Ising network of six spins with a staggered mode

With Pauli matrices X, Y, Z, and no cut-off on the quanta, whose energy is the unit,
H = h + a†a + gV(a + a†), g = 0.2,
h = 0.5(X₁ + X₂ + X₃ + X₄ + X₅ + X₆) + 0.5(Z₁Z₂ + Z₂Z₃ + Z₂Z₄ + Z₂Z₅ + Z₂Z₆ + Z₃Z₄ + Z₃Z₆ + Z₄Z₅ + Z₅Z₆),
V = Z₁ − Z₂ + Z₃ + Z₄ + Z₅ + Z₆.
Enclose the lowest energy E.

Bounds are rounded outwards (lower ones down, upper ones up). Gaps come from the printed numbers.

h has the lowest level −3.841. With |A|² = A†A, dropping |a + gV|² leaves h − 0.04V² ≥ −4.152, where
V² = 6 − 2(Z₁Z₂ − Z₁Z₃ − Z₁Z₄ − Z₁Z₅ − Z₁Z₆ + Z₂Z₃ + Z₂Z₄ + Z₂Z₅ + Z₂Z₆ − Z₃Z₄ − Z₃Z₅ − Z₃Z₆ − Z₄Z₅ − Z₄Z₆ − Z₅Z₆).
The bound ignores the commutators
C = [h, V] = −i(Y₁ − Y₂ + Y₃ + Y₄ + Y₅ + Y₆),
D = [V, C] = −2(X₁ + X₂ + X₃ + X₄ + X₅ + X₆),
C†C = 6 − 2(Y₁Y₂ − Y₁Y₃ − Y₁Y₄ − Y₁Y₅ − Y₁Y₆ + Y₂Y₃ + Y₂Y₄ + Y₂Y₅ + Y₂Y₆ − Y₃Y₄ − Y₃Y₅ − Y₃Y₆ − Y₄Y₅ − Y₄Y₆ − Y₅Y₆).

Eigenstates have ⟨[H, Va]⟩ = ⟨(C − V)a − gV²⟩ = 0. Adding cg times this and its adjoint turns the square into |a + g(1 − c)V − gcC|², and leaves h − g²[(1 + c²)V² − c(1 − c)D + c²C†C]. Its lowest level, a lower bound on E for any c, is at least −4.124 at c = 0.1, −4.117 at 0.15, −4.114 at 0.2, −4.117 at 0.25 and −4.124 at 0.3 (near the best of eleven values tried, 30 ms in all). For c = 0.2 the operator is
h − 0.0416V² + 0.0064D − 0.0016C†C = −0.2592 + 0.4872(X₁ + X₂ + X₃ + X₄ + X₅ + X₆) + 0.0032(Y₁Y₂ − Y₁Y₃ − Y₁Y₄ − Y₁Y₅ − Y₁Y₆ + Y₂Y₃ + Y₂Y₄ + Y₂Y₅ + Y₂Y₆ − Y₃Y₄ − Y₃Y₅ − Y₃Y₆ − Y₄Y₅ − Y₄Y₆ − Y₅Y₆) + 0.5832(Z₁Z₂ + Z₂Z₃ + Z₂Z₄ + Z₂Z₅ + Z₂Z₆) − 0.0832(Z₁Z₃ + Z₁Z₄ + Z₁Z₅ + Z₁Z₆ + Z₃Z₅ + Z₄Z₆) + 0.4168(Z₃Z₄ + Z₃Z₆ + Z₄Z₅ + Z₅Z₆).

The adiabatic bound works with the coordinate q = (a + a†)/2 instead. The zero-point energy of an oscillator of frequency κ gives a†a ≥ (1 − κ²)q² − (1 − κ)/2, and what is left can be minimized at each q. The lowest level of h + 0.4qV is concave in q, so it lies above its chords, and its slope is at most 2.4 in size. At q = 0, ±0.2, …, ±1.4 it is at least −3.841, −3.904, −4.056, −4.258, −4.494, −4.756, −5.044, −5.354. With κ = 0.45 the worst piece is −3.55 − 1.18q + 0.7975q² − 0.275, at q ≈ 0.740, so E ≥ −4.262. A finer and wider grid gives −4.259 at κ = 0.45, and a coherent state at q = 0.5 gives E ≤ −3.901.

Ritz gives −3.992 with 1 quantum, −4.031 with 2, −4.04418 with 4 and −4.0446969 with 8. From below, E ≥ x if every 64×64 pivot Fₙ = h + n − x − (n + 1)g²VFₙ₊₁⁻¹V is positive, where a completed square shows Fₙ ≥ n/2 for large n. With that and Ritz at 18 quanta, E is in [−4.0446971, −4.0446970] (0.1 s). Relative to the shift from h's level (≈ 0.204) the gaps are 53% (square), 34% (commutator) and 105% (adiabatic).

uncertified means | h | V² | D | C†C
lowest level at c = 0 | −3.76 | 9.76 | 9.37 | 3.98
at c = 0.2 | −3.75 | 9.95 | 9.28 | 3.96
Ritz state, with ⟨a†a⟩ ≈ 0.22 | −3.70 | 9.44 | 8.93 | 5.47

As g varies, with the lower bounds on the left:
g | square | commutator (c) | adiabatic (κ) | E | coherent state
0.05 | −3.857 | −3.855 (0.2) | −3.868 (0.95) | [−3.851, −3.850] | −3.840
0.1 | −3.907 | −3.897 (0.2) | −3.944 (0.82) | [−3.882, −3.881] | −3.840
0.15 | −3.999 | −3.977 (0.2) | −4.071 (0.65) | [−3.941, −3.940] | −3.840
0.2 | −4.152 | −4.114 (0.2) | −4.259 (0.45) | [−4.045, −4.044] | −3.901
0.3 | −4.879 | −4.838 (0.1) | −5.099 (0.1) | [−4.707, −4.706] | −4.626
0.4 | −6.799 | −6.782 (0.05) | −7.177 (0.05) | [−6.711, −6.710] | −6.687